Flux 0 or π in the Hubbard model on the triangular necklace

Spin-½ electrons move on an infinite one-dimensional lattice with sites A, B and C in each cell. Each cell's bonds, with the far end's cell offset in brackets, are of three types:
  α (in triangles): A–B, A–C, with t = 1
  β (in triangles): B–C, with t = 1
  γ (backbone): A–A(1), with t = 0.5
Coordination numbers are 4 for A, and 2 for B and C.

  H = −Σ_bonds t T_ij + Σ_sites U d_i,

with T_ij = Σ_σ (c†_iσ c_jσ + h.c.), n_i = n_i↑ + n_i↓ and d_i = n_i↑ n_i↓. Here U = 2. In a second model t has the opposite sign on A–C and A–A(1), in every cell. Which has the lower ground-state energy per site e, at n = 1/3, 2/3, 1, 4/3 and 5/3 electrons per site?

Bounds are rounded outwards (lower ones down, upper ones up). Gaps come from the printed numbers.

Only the product of signs around a ring matters. The mean diagonal element of the k-th power of the matrix −t_ij sums closed walks of k steps. For k = 2 to 5 it is 13/6, −2, 179/24 and −35/3 in the first model, and 13/6, 2, 179/24 and 35/3 in the second, so rings of three sites tell them apart.

Lower bounds come from Anderson's argument. In a symmetry-averaged state equivalent terms have equal means, so one cell of H − μ Σ n_i has the same mean as any cluster operator h with the same total coefficient for each type of term. That mean is at least the lowest level of h over all particle numbers. The equivalent sites are B ~ C. In the second model the symmetries may change signs of c, so within a type a hopping on a reversed bond counts with a minus sign. The coefficients are optimized on the sites A0 B0 C0 A1, and then on A0 A1 B1 C1 A2 B2 C2 A3, there with T_ij and S_i·S_j allowed on further pairs (S_i the spin at i), in 5 s a point. Sites are named by position, so B1 is site B of cell 1. Upper bounds are from matrix-product states of bond dimension up to 56. The gap between the two is given relative to the energy that the upper bound gains over uncorrelated sites, filled at random so as to minimize just the on-site terms.

For the first model at n = 1, with sites numbered from 1 as listed, the coefficients on four sites, at μ = 1.93, round to
  h = −2(T_12 + T_13)/2 − T_23 − 0.5 T_14 + 1.92 d_1 + 0.08 d_4 + 4(d_2 + d_3)/2 − 1.82 n_1 − 0.11 n_4 − 3.86(n_2 + n_3)/2.
With 0, 1, 2, … electrons the lowest levels are about 0.00, −3.92, −7.31, −7.93, −8.350, −8.353, −7.88, −6.81, −5.58. The proved minimum gives e ≥ [−8.3533 + 1.93 × 3]/3 ≥ −0.8545. A separate certificate, not shown, has less rounded coefficients, and its own minimum over all particle numbers gives −0.8536.

For the second, the coefficients on four sites, at μ = 0.07, round to
  h = −T_12 + T_13 − T_23 + 0.5 T_14 + 1.92 d_1 + 0.08 d_4 + 2 d_2 + 2 d_3 − 0.09 n_1 + 0.02 n_4 − 0.07 n_2 − 0.07 n_3.
The levels are about 0.00, −1.22, −2.29, −2.771, −2.771, −2.35, −1.73, 1.66, 5.58. The proved minimum gives e ≥ [−2.7708 + 0.07 × 3]/3 = −0.8536.

The table's other lower bounds, including all those on 8 sites, come from separate certificates that are not shown. Unless stated otherwise, what follows uses the better lower bound in each row.
n | model | lower bound, 4 sites | lower bound, 8 sites | upper bound | uncorrelated sites | gap
1/3 | first | −0.7651 | −0.7287 | −0.7136 | 0 | 2.1%
1/3 | second | −0.5011 | −0.4516 | −0.4331 | 0 | 4.3%
2/3 | first | −1.2018 | −1.1782 | −1.1779 | 0 | 0.025%
2/3 | second | −0.8160 | −0.7524 | −0.7376 | 0 | 2.0%
1 | first | −0.8536 | −0.7559 | −0.7320 | 0 | 3.3%
1 | second | −0.8536 | −0.7559 | −0.7320 | 0 | 3.3%
4/3 | first | −0.1493 | −0.0857 | −0.0710 | 0.6667 | 2.0%
4/3 | second | −0.5351 | −0.5116 | −0.5112 | 0.6667 | 0.034%
5/3 | first | 0.8323 | 0.8818 | 0.9002 | 1.3333 | 4.2%
5/3 | second | 0.5682 | 0.6046 | 0.6197 | 1.3333 | 2.1%

The second energy minus the first lies, at
  n = 1/3: between −0.4516 + 0.7136 = 0.262 and −0.4331 + 0.7287 = 0.2956, so the first model is lower.
  n = 2/3: between −0.7524 + 1.1779 = 0.4255 and −0.7376 + 1.1782 = 0.4406, so the first model is lower.
  n = 1: between −0.7559 + 0.7320 = −0.0239 and −0.7320 + 0.7559 = 0.0239, so these bounds do not decide. The energies are in fact equal: up to signs of c the second model reverses every t, and so does particle–hole conjugation.
  n = 4/3: between −0.5116 + 0.0710 = −0.4406 and −0.5112 + 0.0857 = −0.4255, so the second model is lower.
  n = 5/3: between 0.6046 − 0.9002 = −0.2956 and 0.6197 − 0.8818 = −0.2621, so the second model is lower.
The 4-site bounds already decide n = 1/3, 2/3, 4/3 and 5/3. By continuity the two energies cross between n = 2/3 and 4/3.